Order of two Bloch levels at H in a hexagonal lattice with space group P6̄m2

A particle in the infinite continuum has H = −∇² + V, with

V = 0.4 C₁ + 0.3 C₂ + 0.2 C₃
C₁ = cos z
C₂ = [cos x + cos y + cos(x − y)] cos z
C₃ = [sin x − sin y − sin(x − y)] cos z

The coordinates are the phases bᵢ·r of the cell's reciprocal basis, so ∇² = ∂x² + ∂x∂y + ∂y² + 0.25∂z², with energies in units of ħ²b₁²/2m. Reciprocal vectors G = (h, j, l) have integer entries, and |G|² = h² + hj + j² + 0.25l².

At Bloch vectors ±k, with k = (1/3, 1/3, 1/2), sector A is even under (x, y, z) → (−y, −x, −z), and odd under (−x + y, y, z). Sector B is even under (x, x − y, z) and (−y, −x, −z). Bound their lowest levels, E_A and E_B, and Δ = E_B − E_A.

Bounds are rounded outwards (lower ones down, upper ones up), and each term in a sum's upper bound is rounded up. Percentages and bounds on Δ come from the printed numbers.

Term by term V ≥ −(0.4×1 + 0.3×3 + 0.2×3) = −1.9, and subdividing the cell proves V ≥ v = −1.31.

Sector A has symmetrized waves of kinetic energy 19/48, 43/48, 67/48, …, of which eight are needed.

function | kinetic energy t | mean square
f₁ = [sin(2x/3 − y/3) − sin(x/3 − 2y/3) − sin(x/3 + y/3)] sin(z/2) | 19/48 | 3/4
f₂ = [sin(2x/3 − y/3) − sin(x/3 − 2y/3) − sin(x/3 + y/3)] sin(3z/2) | 43/48 | 3/4
f₃ = [sin(4x/3 − 2y/3) − sin(2x/3 − 4y/3) − sin(2x/3 + 2y/3)] sin(z/2) | 67/48 | 3/4
f₄ = [sin(4x/3 − 2y/3) − sin(2x/3 − 4y/3) − sin(2x/3 + 2y/3)] sin(3z/2) | 91/48 | 3/4
f₅ = [sin(5x/3 − 4y/3) + sin(5x/3 − y/3) − sin(4x/3 − 5y/3) − sin(4x/3 + y/3) − sin(x/3 − 5y/3) − sin(x/3 + 4y/3)] sin(z/2) | 115/48 | 3/2
f₆ = [cos(5x/3 − 4y/3) − cos(5x/3 − y/3) − cos(4x/3 − 5y/3) + cos(4x/3 + y/3) + cos(x/3 − 5y/3) − cos(x/3 + 4y/3)] sin(z/2) | 115/48 | 3/2
f₇ = [sin(5x/3 − 4y/3) + sin(5x/3 − y/3) − sin(4x/3 − 5y/3) − sin(4x/3 + y/3) − sin(x/3 − 5y/3) − sin(x/3 + 4y/3)] sin(3z/2) | 139/48 | 3/2
f₈ = [cos(5x/3 − 4y/3) − cos(5x/3 − y/3) − cos(4x/3 − 5y/3) + cos(4x/3 + y/3) + cos(x/3 − 5y/3) − cos(x/3 + 4y/3)] sin(3z/2) | 139/48 | 3/2

C₁f₁ = −(1/2) f₁ + (1/2) f₂
C₂f₁ = −(1/2) f₁ + (1/2) f₂ + (1/2) f₃ − (1/2) f₄ − (1/4) f₅ + (1/4) f₇
C₃f₁ = −(1/4) f₆ + (1/4) f₈
Vf₁ = −0.35 f₁ + 0.35 f₂ + 0.15 f₃ − 0.15 f₄ − 0.075 f₅ − 0.05 f₆ + 0.075 f₇ + 0.05 f₈

So f₁ has energy θ = 19/48 − 0.35 = 11/240, and squared couplings (after normalization) w₂ = 0.35² = 0.1225, w₃ = 0.15² = 0.0225, w₄ = 0.15² = 0.0225, w₅ = 0.075²×2 = 0.01125, w₆ = 0.05²×2 = 0.005, w₇ = 0.075²×2 = 0.01125 and w₈ = 0.05²×2 = 0.005. Orthogonal to f₁, H ≥ t + v ≥ 43/48 − 1.31 = −497/1200. By the Schur complement, any E below −497/1200 with Σ w/(t + v − E) ≤ θ − E is a lower bound. At E = −0.62 the sum is 0.1225/(247/1200) + 0.0225/(847/1200) + 0.0225/(1447/1200) + 0.01625/(2047/1200) + 0.01625/(2647/1200) ≤ 0.596 + 0.032 + 0.019 + 0.010 + 0.008 = 0.665, and θ − E = 799/1200, so E_A ≥ −0.62. Temple's inequality gives nothing from f₁, since −497/1200, the bound on the sector's second level, doesn't exceed θ. V averages 0 in f₂, so f₁ + u f₂ has energy (11/240 + 0.7 u + (43/48) u²)/(1 + u²), and u = −0.36 gives E_A ≤ −0.07.

Sector B starts at t = 19/48, 43/48, 67/48, …, of which eight are needed.

function | t | mean square
g₁ = [cos(2x/3 − y/3) + cos(x/3 − 2y/3) + cos(x/3 + y/3)] cos(z/2) | 19/48 | 3/4
g₂ = [cos(2x/3 − y/3) + cos(x/3 − 2y/3) + cos(x/3 + y/3)] cos(3z/2) | 43/48 | 3/4
g₃ = [cos(4x/3 − 2y/3) + cos(2x/3 − 4y/3) + cos(2x/3 + 2y/3)] cos(z/2) | 67/48 | 3/4
g₄ = [cos(4x/3 − 2y/3) + cos(2x/3 − 4y/3) + cos(2x/3 + 2y/3)] cos(3z/2) | 91/48 | 3/4
g₅ = [cos(5x/3 − 4y/3) + cos(5x/3 − y/3) + cos(4x/3 − 5y/3) + cos(4x/3 + y/3) + cos(x/3 − 5y/3) + cos(x/3 + 4y/3)] cos(z/2) | 115/48 | 3/2
g₆ = [sin(5x/3 − 4y/3) − sin(5x/3 − y/3) + sin(4x/3 − 5y/3) − sin(4x/3 + y/3) − sin(x/3 − 5y/3) + sin(x/3 + 4y/3)] cos(z/2) | 115/48 | 3/2
g₇ = [cos(5x/3 − 4y/3) + cos(5x/3 − y/3) + cos(4x/3 − 5y/3) + cos(4x/3 + y/3) + cos(x/3 − 5y/3) + cos(x/3 + 4y/3)] cos(3z/2) | 139/48 | 3/2
g₈ = [sin(5x/3 − 4y/3) − sin(5x/3 − y/3) + sin(4x/3 − 5y/3) − sin(4x/3 + y/3) − sin(x/3 − 5y/3) + sin(x/3 + 4y/3)] cos(3z/2) | 139/48 | 3/2

C₁g₁ = (1/2) g₁ + (1/2) g₂
C₂g₁ = (1/2) g₁ + (1/2) g₂ + (1/2) g₃ + (1/2) g₄ + (1/4) g₅ + (1/4) g₇
C₃g₁ = −(1/4) g₆ − (1/4) g₈
Vg₁ = 0.35 g₁ + 0.35 g₂ + 0.15 g₃ + 0.15 g₄ + 0.075 g₅ − 0.05 g₆ + 0.075 g₇ − 0.05 g₈

Here θ = 19/48 + 0.35 = 179/240, and w₂ = 0.35² = 0.1225, w₃ = 0.15² = 0.0225, w₄ = 0.15² = 0.0225, w₅ = 0.075²×2 = 0.01125, w₆ = 0.05²×2 = 0.005, w₇ = 0.075²×2 = 0.01125 and w₈ = 0.05²×2 = 0.005. E must stay below 43/48 − 1.31 = −497/1200. At E = −0.52 the sum is 0.1225/(127/1200) + 0.0225/(727/1200) + 0.0225/(1327/1200) + 0.01625/(1927/1200) + 0.01625/(2527/1200) ≤ 1.158 + 0.038 + 0.021 + 0.011 + 0.008 = 1.236, and θ − E = 1519/1200, so E_B ≥ −0.52. Temple fails, as −497/1200 ≤ θ. V averages 0 in g₂, so g₁ + u g₂ has energy (179/240 + 0.7 u + (43/48) u²)/(1 + u²), and u = −0.81 gives E_B ≤ 0.47.

So far −0.45 ≤ Δ ≤ 1.09, which leaves the order open. Now let P project on a sector's n functions of least kinetic energy, listed above or not. Ritz's upper bound ignores the rest. Schur's lower bound keeps the couplings to them, but lowers V to −1.31 among them. Aronszajn's lowers W = V + 1.31 ≥ 0 to WP(PWP)⁻¹PW, and also bounds the second level, which Temple's inequality needs.

sector | n | Ritz (upper) | Schur | Aronszajn | Temple | (upper − best lower)/splitting | time
A | 1 | 0.05 | −0.62 | −0.52 | no bound | 103% | 5 ms
A | 3 | −0.108 | −0.201 | −0.186 | −0.268 | 14% | 4 ms
A | 7 | −0.144 | −0.164 | −0.162 | −0.179 | 3.2% | 5 ms
A | 16 | −0.15588 | −0.15645 | −0.15642 | −0.15817 | 0.097% | 5 ms
A | 38 | −0.1563336 | −0.1563368 | −0.1563367 | −0.1563582 | 0.00056% | 7 ms
B | 1 | 0.75 | −0.52 | −0.45 | no bound | 216% | 5 ms
B | 3 | 0.47 | 0.23 | 0.27 | −0.63 | 36% | 5 ms
B | 7 | 0.416 | 0.385 | 0.388 | 0.345 | 5.0% | 5 ms
B | 16 | 0.39929 | 0.39880 | 0.39882 | 0.39617 | 0.085% | 6 ms
B | 38 | 0.3989107 | 0.3989058 | 0.3989059 | 0.3988516 | 0.00086% | 9 ms

Hence 0.5552395 ≤ Δ ≤ 0.5552474, and A is lower. Among all the levels at this k (uncertified), E_A is band 1 and E_B is band 5.

First-order perturbation theory gives Δ = 0.7. Second order gives 11/240 − 0.1225/0.5 − 0.0225/1 − 0.0225/1.5 − 0.01625/2 − 0.01625/2.5 ≈ −0.251 for A, which is provably too low, by about 17% of |Δ|. For B it gives 179/240 − 0.1225/0.5 − 0.0225/1 − 0.0225/1.5 − 0.01625/2 − 0.01625/2.5 ≈ 0.449, which is provably too high, by about 9.0% of |Δ|.

Against E_B ≈ 0.3989, at n = 7 the Ritz value, 0.4153, is 0.0164 too high and the Schur bound, 0.3859, is 0.0130 too low. The omitted part of the state has mean kinetic energy 3.1 and mean potential −0.3 (uncertified), where the bound assumes −1.31. Giving every omitted function the least of their kinetic energies, 139/48, makes the Schur bound 0.3810, which multiplies its error by 1.4. Using the floor −1.9 instead makes the Schur bound 0.3615, which multiplies its error by 2.9.